Consistent marginals for the spin-(½, 1) XX bond-alternating chain with rhombic anisotropy

Each cell n ∈ ℤ has spins aₙ and bₙ of lengths ½ and 1 (ħ = 1), and

H = Σₙ [aˣₙbˣₙ + aʸₙbʸₙ + 0.5 (bˣₙaˣₙ₊₁ + bʸₙaʸₙ₊₁) − 0.5 [(bˣₙ)² − (bʸₙ)²]].

Bound the ground-state energy per cell, e, by requiring a cluster's density matrix to look translation invariant.

Gaps and percentages come from the printed, rounded numbers, unless stated otherwise.

On the consecutive sites b₁, a₂, b₂, sharing each term equally among its copies gives

K = aˣ₂bˣ₂ + aʸ₂bʸ₂ + (1/2) (bˣ₁aˣ₂ + bʸ₁aʸ₂) − (1/4) [(bˣ₁)² − (bʸ₁)² + (bˣ₂)² − (bʸ₂)²],

whose translates add up to H. The sectors of K begin at −1.1329 for even parity of the number of steps down from all spins up and −1.1329 for odd. So e ≥ −1.1329 (bounds are verified and rounded outwards). Averaged over translations, the true state has the same reduced density matrix (marginal) on b₁ and b₂, and minimizing ⟨K⟩ under that condition raises the bound to −1.1126. To see what matters, each row below requires one more operator to have the same mean on all its copies in the cluster. Each was picked for its gain and simplicity, from up to 13 tried at that step.

operator | copies' means in the previous optimal density matrix | e ≥ | part of the full gain so far
(bˣₙ)² − (bʸₙ)² | 0.72, 0.44 | −1.1155 | 86%
(bᶻₙ)² | 0.595, 0.632 | −1.1126 | 100%

The multipliers of these conditions add terms that cancel between translates. Rounded, they give the certificate

K′ = aˣ₂bˣ₂ + aʸ₂bʸ₂ + 0.5 (bˣ₁aˣ₂ + bʸ₁aʸ₂) − 0.05 [(bˣ₁)² − (bʸ₁)²] − 0.45 [(bˣ₂)² − (bʸ₂)²] − 0.15 (bᶻ₁)² + 0.15 (bᶻ₂)².

The sectors of K′ begin at −1.1138 for even parity and −1.1138 for odd. So e ≥ −1.1138. The last row's −1.1126 uses the multipliers before rounding, in a separate certificate.

On a₁…b₂, equal shares give −1.1314, and equal marginals on a₁b₁ and a₂b₂ give −1.1070.

operator | copies' means in the previous optimal density matrix | e ≥ | part of the full gain so far | lost if only this row is dropped (from unrounded values)
(bˣₙ)² − (bʸₙ)² | 0.43, 0.76 | −1.1089 | 92% | 31%
(bᶻₙ)² | 0.649, 0.637 | −1.1086 | 93% | 8%
aˣₙbˣₙ | −0.465, −0.459 | −1.1070 | 100% | 7%

Rounded, the multipliers of these conditions give

K″ = 0.5 (aˣ₁bˣ₁ + aʸ₁bʸ₁) + 0.5 (aˣ₂bˣ₂ + aʸ₂bʸ₂) + 0.5 (bˣ₁aˣ₂ + bʸ₁aʸ₂) − 0.5 [(bˣ₁)² − (bʸ₁)²] + 0.25 (bᶻ₁)² − 0.25 (bᶻ₂)² − 0.5 aˣ₁bˣ₁ + 0.5 aˣ₂bˣ₂.

The sectors of K″ begin at −1.1077 for even parity and −1.1077 for odd. So e ≥ −1.1077. The last row's −1.1070 uses the multipliers before rounding, in a separate certificate.

Matrix-product states of bond dimension χ give e ≤ −1.09567 (χ = 2), −1.09596 (χ = 4) and −1.09597 (χ = 8 to 32). The best product state found has −1.04057, so the correlation energy is about 0.05540. The table's three lower bounds impose no condition, equal means for the terms of H, and equal marginals. The gap from the third to −1.09597 is given relative to the correlation energy.

best cluster tried of each length | states | no condition | terms of H | marginals | gap | time
b₁a₂b₂ | 18 | −1.1329 | −1.1155 | −1.1126 | 30% | 0.03 s
a₁…b₂ | 36 | −1.1314 | −1.1089 | −1.1070 | 20% | 0.04 s
b₁…b₃ | 108 | −1.124 | −1.1026 | −1.0984 | 4.4% | 0.1 s
a₁…b₃ | 216 | −1.1052 | −1.0990 | −1.09642 | 0.81% | 0.4 s
a₁…a₄ | 432 | −1.107 | −1.0988 | −1.09634 | 0.67% | 3 s

Hence −1.09634 ≤ e ≤ −1.09597. The lower bound comes from the marginals on a₁…a₄, by a separate certificate that is not printed. On a₁…a₄, operators outside H close 87% of the gap left at −1.0988.

uncertified mean | optimum on 3 spins | on 7 | trial state
aˣₙbˣₙ + aʸₙbʸₙ | −0.559 | −0.562 | −0.563
bˣₙaˣₙ₊₁ + bʸₙaʸₙ₊₁ | −0.534 | −0.496 | −0.496
(bˣₙ)² − (bʸₙ)² | 0.574 | 0.572 | 0.570
(bᶻₙ)² | 0.630 | 0.629 | 0.627

The optimum has entropy 1.00 bits on b₁a₂b₂ but 1.12 on b₁, a drop that no translation-invariant state can have. On a₁…a₄ the drop is 0.30 bits.

With coefficient g on O = (bˣₙ)² − (bʸₙ)², equal marginals within a₁…b₃ and freshly optimized trial states with χ ≤ 16 give:

g | e ≥ | e ≤ | product state | gap | ⟨O⟩ at the optimum | in the trial state
−0.25 | −0.96961 | −0.96906 | −0.88535 | 0.66% | 0.431 | 0.436
−0.5 | −1.09642 | −1.09597 | −1.04057 | 0.81% | 0.572 | 0.570
−0.75 | −1.25185 | −1.25116 | −1.21353 | 1.8% | 0.666 | 0.667
−1 | −1.42787 | −1.42739 | −1.40139 | 1.8% | 0.739 | 0.740
−1.5 | −1.82394 | −1.82375 | −1.81066 | 1.5% | 0.836 | 0.837